Do 4pσ and 4fφ cross in He⁺ beside an antiproton?

An electron in ℝ³ has H = −½Δ − 2/r_A + 1/r_B in atomic units, with A and B fixed R apart. In ξ = (r_A+r_B)/R and η = (r_B−r_A)/R, the level 4pσ has axial angular momentum m = 0, 2 nodes in ξ and one node in η, and 4fφ has m = 3, no node in ξ and no node in η (the names are those of the united atom). Are their energies E(R) ever equal?

Bounds are rounded outwards (lower ones down, upper ones up). The column "apart by at least" and the percentage come from the printed bounds.

4pσ starts from charge 1's 4p as −1/32 + 0.004167R². At large R, 4pσ becomes A's n = 4 parabolic state with n₁ = 2, n₂ = 1, at −1/8. There it is about −1/8 + 1/R − 3/R².
4fφ starts from charge 1's 4f as −1/32 − 0.0002480R². At large R, 4fφ becomes A's n = 4 parabolic state with n₁ = 0, n₂ = 0, at −1/8. There it is about −1/8 + 1/R.
These series put 4fφ lower at small R and 4pσ lower at large R.

With E = −2p²/R², 2r_Ar_B(H−E) is the sum of X = −∂(ξ²−1)∂ + m²/(ξ²−1) + p²(ξ²−1) − Rξ on ξ > 1 and Y = −∂(1−η²)∂ + m²/(1−η²) + p²(1−η²) − 3Rη on |η| < 1. 4fφ pairs X's lowest eigenvalue α with Y's lowest β, and 4pσ the third with the second. As α + β grows with p and vanishes at the level, a level is above a trial energy exactly when its α + β > 0 there. On Laguerre and Legendre series, X and Y are diagonal plus a sum of squares. Dropping the squares beyond a cut gives exact floors under α and β, and zeroing the coefficients beyond it gives ceilings.
At R = 2.5 and p = 0.315, 4fφ has α ≤ −11.7 and β ≤ 11.4, so α + β ≤ −0.3; 4pσ has α ≥ −2.35 and β ≥ 2.43, so α + β ≥ 0.08. So 4fφ < −2(0.315/2.5)² < 4pσ.
At R = 4 and p = 0.55, 4fφ has α ≥ −9.5 and β ≥ 10.3, so α + β ≥ 0.8; 4pσ has α ≤ −1.4 and β ≤ 1.3, so α + β ≤ −0.1. So 4pσ < −2(0.55/4)² < 4fφ.
Hence they cross between 2.5 and 4. At 4, cuts at N Laguerre and L Legendre terms give:
N | L | 4pσ | 4fφ | apart by at least | time
4 | 3 | [−0.0495, −0.0284] | [−0.0360, −0.0351] | overlap | 5 ms
5 | 5 | [−0.0400, −0.0385] | [−0.0353, −0.0352] | 0.0032 | 6 ms
5 | 7 | [−0.03877, −0.03875] | [−0.03521, −0.03520] | 0.00354 | 6 ms

Bisecting [2.5, 4], with cuts that enclose each level to 1/30 of their difference before rounding:
R | 4fφ | 4pσ | lower | N, L (each the larger of the two levels')
3 | [−0.03349, −0.03347] | [−0.03363, −0.03362] | 4pσ | 8, 7
2.8 | [−0.03320, −0.03319] | [−0.03263, −0.03262] | 4fφ | 8, 6
2.9 | [−0.03334, −0.03333] | [−0.03312, −0.03311] | 4fφ | 8, 7
2.95 | [−0.033406, −0.033405] | [−0.033369, −0.033368] | 4fφ | 8, 7
2.98 | [−0.033450, −0.033449] | [−0.033522, −0.033520] | 4pσ | 8, 7
2.96 | [−0.0334205, −0.0334204] | [−0.0334192, −0.0334191] | 4fφ | 9, 8
2.97 | [−0.033436, −0.033435] | [−0.033471, −0.033469] | 4pσ | 8, 7
2.965 | [−0.033428, −0.033427] | [−0.033445, −0.033444] | 4pσ | 8, 7
A crossing lies in [2.96, 2.965], a range of 0.17%. The product RE falls as R grows, by the virial theorem, so the energy there is between 2.965×(−0.033428)/2.96 ≥ −0.03349 and 2.96×(−0.03342)/2.965 ≤ −0.03336, using long cuts for 4fφ's floor at 2.965 and its ceiling at 2.96.

There, uncertified, 4fφ has kinetic energy 0.0378, ⟨ξ⟩ = 8.97 and ⟨η⟩ = 0.23 in its eigenfunctions of X and Y, and 4pσ has 0.0485, 4.13 and 0.27, so the slopes differ by 0.0107/2.96 ≈ 0.0036.

Since RE falls, on a stretch [x, y] the difference 4fφ − 4pσ is at least (y × 4fφ's floor at y − x × 4pσ's ceiling at x)/y:
on [7.32, 8], (7.32×0.0526 − 8×0.0462)/8 ≥ 0.00192;
on [6.69, 7.32], (6.69×0.0502 − 7.32×0.044)/7.32 ≥ 0.00187;
on [6.11, 6.69], (6.11×0.048 − 6.69×0.0421)/6.69 ≥ 0.00173;
on [5.6, 6.11], (5.6×0.0459 − 6.11×0.0404)/6.11 ≥ 0.00166;
on [5.15, 5.6], (5.15×0.044 − 5.6×0.039)/5.6 ≥ 0.00146;
on [4.77, 5.15], (4.77×0.0423 − 5.15×0.0378)/5.15 ≥ 0.00137;
on [4.44, 4.77], (4.44×0.0408 − 4.77×0.0369)/4.77 ≥ 0.00107;
on [4, 4.17], (4×0.0387 − 4.17×0.0356)/4.17 ≥ 0.00152.
With one more such stretch, not shown, that excludes a crossing from 4 to 8.